BN¹¹⁺ at a bond length of 0.5, lowest π state: a short moment bootstrap, with its complete proof

An electron moves around two fixed nuclei on the z axis: A, of charge 7, at z = −0.25, and B, of charge 5, at z = 0.25. Its distances are a from A and b from B. E is the lowest level with angular momentum 1 about the z axis. In atomic units, without the constant Coulomb energy between A and B,
  H = −∇²/2 + V, with V = −7/a − 5/b.
A large variational calculation gives a computed E, which guides the searches but is not used in the proofs. The task is to bound E from both sides without a basis set, by a proof that can be checked by hand.

The configurations are |a − b| ≤ 0.5 ≤ a + b. Let c = (a² + b² − 0.25)/(2ab), the cosine of the angle between the directions to A and B. The lowest state is unique and has no nodes beyond those that its symmetry forces, so it is χ times a function of a and b, where χ = x + iy. As ∇²χ = 0, ∇²(χf) = χΔf, where Δf = ∇²f + 2∇χ·∇f/χ. Then
  |∇a|² = 1, |∇b|² = 1, ∇a·∇b = c, Δa = 4/a, Δb = 4/b.

Let ψ be the lowest state, ⟨X⟩ the mean of X with weight |ψ|², and g = ∇ ln(ψ/χ). For any function f, ⟨f(H − E)⟩ = 0, which after integrating by parts reads
  ⟨f|g|²/2 + f(V − E) − Δf/4⟩ = 0.
For any vector field Y, integrating by parts gives
  ⟨Y·g + div Y/2⟩ = 0,
where div includes the weight |χ|², so that div(h∇v) = ∇h·∇v + hΔv. Here Y and ∇f must stay bounded near the charges, have no jumps, and grow at most like a power, so that no boundary term is left. The bootstrap keeps a few of these identities, forgets that they come from a wave function, and allows any probability distribution of the configuration and of g that satisfies them. The bound is the lowest energy of any allowed distribution. An identity that this distribution already satisfies can't improve it alone. One that it violates may not either, if other distributions tie with it. To prove a bound, add the identities with multipliers, so that f and Y become sums. Completing the square in g gives
  ⟨f(V − E) − Δf/4 + div Y/2 − |Y|²/(2f)⟩ ≤ 0, provided that f ≥ 0.
So if the function in these brackets is nowhere negative with E₀ in place of E, then (E − E₀)⟨f⟩ ≥ 0, and E ≥ E₀. “Proved” means that this was verified rigorously for all configurations by Bernstein subdivision. Proved bounds are rounded outwards, the window comes from the printed bounds, and its percentage is rounded up. Limits are for ε → 0⁺, and a vanishing probability can still add to a mean that is large there. The distributions are rounded, so they meet even the kept identities only to within about 3% of their terms.

Each round scans a list of 18 simple identities for single additions, taking each f with its matching Y. It also looks for groups, by adding all the identities up to some degree and, if they gain, dropping the least useful in turn. It sets aside additions that gain too little, are numerically doubtful, or would make more than 9 identities in all. Of the rest it keeps the one with the largest estimate of ln(old gap/new gap)/(n + 1), even if another has a better bound. Here n is the number of identities added, and the gap is to the computed E. Any other additions shown are picked afterwards, and only if their bounds are worse and don't nearly tie. The tests on the distributions also come afterwards, and play no part in the choice.

Start with (1), (2) and (3):
  (1) f = 1: ⟨|g|²⟩/2 − 7⟨1/a⟩ − 5⟨1/b⟩ − E = 0.
  (2) Y = ∇a: ⟨∇a·g⟩ + 2⟨1/a⟩ = 0.
  (3) Y = ∇b: ⟨∇b·g⟩ + 2⟨1/b⟩ = 0.
With f = 1 and Y = 3.5∇a + 2.5∇b, E ≥ −18 is proved.
The allowed distribution with the lowest energy is about this one (computed), which no wave function has:
  probability 1 at a = 0.5, b = 1 (on the axis, on the side of A), with g = −3.5∇a − 2.5∇b
  probability 2ε at a = 0.5 + ε, b = ε (at B), with g = −3.5∇a − 2.5∇b
  probability ε at a = ε, b = 0.5 + ε (at A), with g = −3.5∇a − 2.5∇b

Round 1. Some of the candidate identities, tested on this distribution with E = −18:
  (4) f = b: ⟨b|g|²⟩/2 − ⟨1/b⟩ − 5 − 7⟨b/a⟩ − E⟨b⟩ = 0.
    Here the left side is 18.0 − 3.0 − 5.0 − 17.5 + 18.0 ≈ 10.5.
  (5) Y = b∇a: ⟨b∇a·g⟩ + 2⟨b/a⟩ + ⟨c⟩/2 = 0.
    Here the left side is −6.00 + 5.00 + 0.50 ≈ −0.50.
  (6) Y = b∇b: ⟨b∇b·g⟩ + 5/2 = 0.
    Here the left side is −6.00 + 2.50 ≈ −3.50.
  (7) Y = a∇a: ⟨a∇a·g⟩ + 5/2 = 0.
    Here the left side is −3.00 + 2.50 ≈ −0.50.
  (8) f = a²: ⟨a²|g|²⟩/2 − 5/2 − 5⟨a²/b⟩ − 7⟨a⟩ − E⟨a²⟩ = 0.
    Here the left side is 4.50 − 2.50 − 3.75 − 3.50 + 4.50 ≈ −0.75.
  (9) Y = a²∇a: ⟨a²∇a·g⟩ + 3⟨a⟩ = 0.
    Here the left side is −1.50 + 1.50 ≈ 0.00.
  (10) Y = a²∇b: ⟨a²∇b·g⟩ + 2⟨a²/b⟩ + ⟨ac⟩ = 0.
    Here the left side is −1.50 + 1.50 + 0.50 ≈ 0.50.
  (11) f = a: ⟨a|g|²⟩/2 − ⟨1/a⟩ − 7 − 5⟨a/b⟩ − E⟨a⟩ = 0.
    Here the left side is 9.00 − 3.00 − 7.00 − 7.50 + 9.00 ≈ 0.50.
  (12) Y = a∇b: ⟨a∇b·g⟩ + 2⟨a/b⟩ + ⟨c⟩/2 = 0.
    Here the left side is −3.00 + 3.00 + 0.50 ≈ 0.50.
  (13) f = ab: ⟨ab|g|²⟩/2 − ⟨a/b⟩ − ⟨b/a⟩ − 5⟨a⟩ − 7⟨b⟩ − ⟨c⟩/2 − E⟨ab⟩ = 0.
    Here the left side is 9.00 − 1.50 − 2.50 − 2.50 − 7.00 − 0.50 + 9.00 ≈ 4.00.
  (14) Y = ab∇a: ⟨ab∇a·g⟩ + 5⟨b⟩/2 + ⟨ac⟩/2 = 0.
    Here the left side is −3.00 + 2.50 + 0.25 ≈ −0.25.
  (15) Y = ab∇b: ⟨ab∇b·g⟩ + 5⟨a⟩/2 + ⟨bc⟩/2 = 0.
    Here the left side is −3.00 + 1.25 + 0.50 ≈ −1.25.
Adding identities to those kept so far would give (computed):
  (4), (5) and (6): E ≥ −16.2
  (4), (5) and (7): E ≥ −14.4
  (8), (9) and (10): E ≥ −16.4
  (7), (11) and (12): E ≥ −16.3
  (13), (14) and (15): no gain (meaning under about 1% of what is left to gain)
Keep (4), (5) and (7). Leaving one of them out would give, for example (computed):
  (4) and (7) alone: no gain
  (4) and (5) alone: E ≥ −16.3
With none left out, the optimum is near f = 1 + 2.07b and Y = (0.869 − 1.77a + 12.5b)∇a + 4.83∇b.
The search goes on, and adds identities in three more rounds. A short proof is then sought for each round in turn, from the last back, and this is the latest round that gives one. The best bound proved along the way, by Bernstein subdivision, is E ≥ −14.128, with f = 1 + 0.233b + 0.06ab and Y = (2.884 − 1.4a + 2.5b)∇a + (1.82 + 1.8a − 0.9b)∇b.

No short proof is found for E₀ = −14.5 or −14.6, so settle for E₀ = −14.8. Try larger and larger scales for the multipliers, rounding them to whole numbers one at a time and optimizing the rest again. The shortest proof found has f = 9 + 18b and Y = (9 − 16a + 111b)∇a + 42∇b. Then
  Δf = 72/b
  div Y = 36/a + 168/b − 80 + 444b/a + 111c
  |Y|² = (9 − 16a + 111b)² + 1764 + 84c(9 − 16a + 111b)
  U = f(V − E₀) − Δf/4 + div Y/2 = −45/a + 21/b + 3.2 + 96b/a + 266.4b + 55.5c
No term of f is negative, so it remains to show that 2fU ≥ |Y|². Multiply by D = 40ab, which is positive:
  2DU = −555 + 1680a − 3600b + 2220a² + 256ab + 9900b² + 21312ab²
  D|Y|² = −3780 + 6720a − 46620b + 15120a² + 73800ab + 15120b² − 26880a³ + 174960a²b + 53040ab² + 186480b³ + 10240a³b − 142080a²b² + 492840ab³
  N = D(2fU − |Y|²) = −1215 + 8400a + 4230b + 4860a² − 41256ab + 9180b² + 26880a³ − 135000a²b + 143376ab² − 8280b³ − 10240a³b + 142080a²b² − 109224ab³
Put a = v/2 + w and b = 1/2 − v/2 + w, with 0 ≤ v ≤ 1 and w ≥ 0. Then
  N = 2160 + 1381.5v + 17163w − 12640.5v² − 23880vw − 10158w² + 312.5v³ + 13455v²w + 58830vw² + 100w³ + 16346.5v⁴ − 24746v³w − 71040v²w² + 98984vw³ + 22616w⁴
Rounding each coefficient down gives N ≥ 4Q, where
  Q = 540 + 345v + 4275w − 3175v² − 5975vw − 2550w² + 78v³ + 3350v²w + 14700vw² + 25w³ + 4075v⁴ − 6200v³w − 17775v²w² + 24725vw³ + 5650w⁴
    Its terms come closest to cancelling near v = 0.83, w = 0.25, so try simple squares, including some that are small there, and choose among them by linear programming:
    = 600v(3w − v)²(v + 5w) + 150w(2 − 3v − 7w + 10vw)² + 54(3 − 7v² + 7vw)² + 38(2 + 18w − 7v² − 27w²)²/5 + 3000vw²(1 − v)(5w + v³) + (1 − v)²(1227v + 13500w + 40000v³w²)/5 + (1 − v)³(90 + 768v + 2000w + 1017v² + 11500vw² + 25000v²w²)/5 + 28/5 + 139w/5 + 157vw + 42w²/5 + 76v²w/5 + 100vw² + 311w³/5 + 92v³w + 1031v²w²/5 + 3725vw³ + 548w⁴/5 + 1017v⁵/5 + 100v³w² + 300v⁴w²
In the final forms, every term is a product of squares and of factors that are nonnegative in the allowed ranges, so N ≥ 0 everywhere, and E ≥ −14.8.

For an upper bound, try ψ = χP exp(−S), with S = α(a + b) and P a polynomial. With the parameters optimized (computed), a constant polynomial gives −13.880.
For one more term in it, 13 candidates are tried. The best, and a few of those that do clearly worse, would give:
  (a − b)⁴: −13.901
  b³: −13.893
  b²: −14.003
  a²: −13.916
Keep b².

Take S = 13(a + b)/4 and P = 2 + 5b². By the variational principle E ≤ ⟨WP² + |∇P|²/2⟩/⟨P²⟩, where ⟨X⟩ is now the mean of X with weight |χ|² exp(−2S). Here
  W = V + ΔS/2 − |∇S|²/2 = −1/(2a) + 3/(2b) − 169(1 + c)/16
  P² = 4 + 20b² + 25b⁴
  |∇P|²/2 = 50b²
Put a = 0.25(λ + μ) and b = 0.25(λ − μ). The volume element times |χ|² is proportional to (1 − μ²)(λ² − 1)(λ² − μ²), with μ from −1 to 1 and λ from 1 to ∞. Every integrand is then a polynomial times exp(−kλ), and the integrals Aₙ of λⁿ exp(−kλ) obey Aₙ = A₀ + nAₙ₋₁/k. This gives ⟨1/a⟩ ≈ 2.346, ⟨1/b⟩ ≈ 2.346, ⟨b²/a⟩ ≈ 0.6193, ⟨b⟩ ≈ 0.5019, ⟨c⟩ ≈ 0.4439, ⟨b²⟩ ≈ 0.2876, ⟨b⁴/a⟩ ≈ 0.2440, ⟨b³⟩ ≈ 0.1846, ⟨b²c⟩ ≈ 0.1757, ⟨b⁴⟩ ≈ 0.1310 and ⟨b⁴c⟩ ≈ 0.09620.
With the exact means, ⟨P²⟩ ≈ 13.0268 and ⟨WP² + |∇P|²/2⟩ ≈ −182.367, which proves E ≤ −13.999.

Together, −14.8 ≤ E ≤ −13.999, a window of 0.801. The continuum for this symmetry starts at 0, so the state is bound, and the window is at most 5.8% of its binding energy.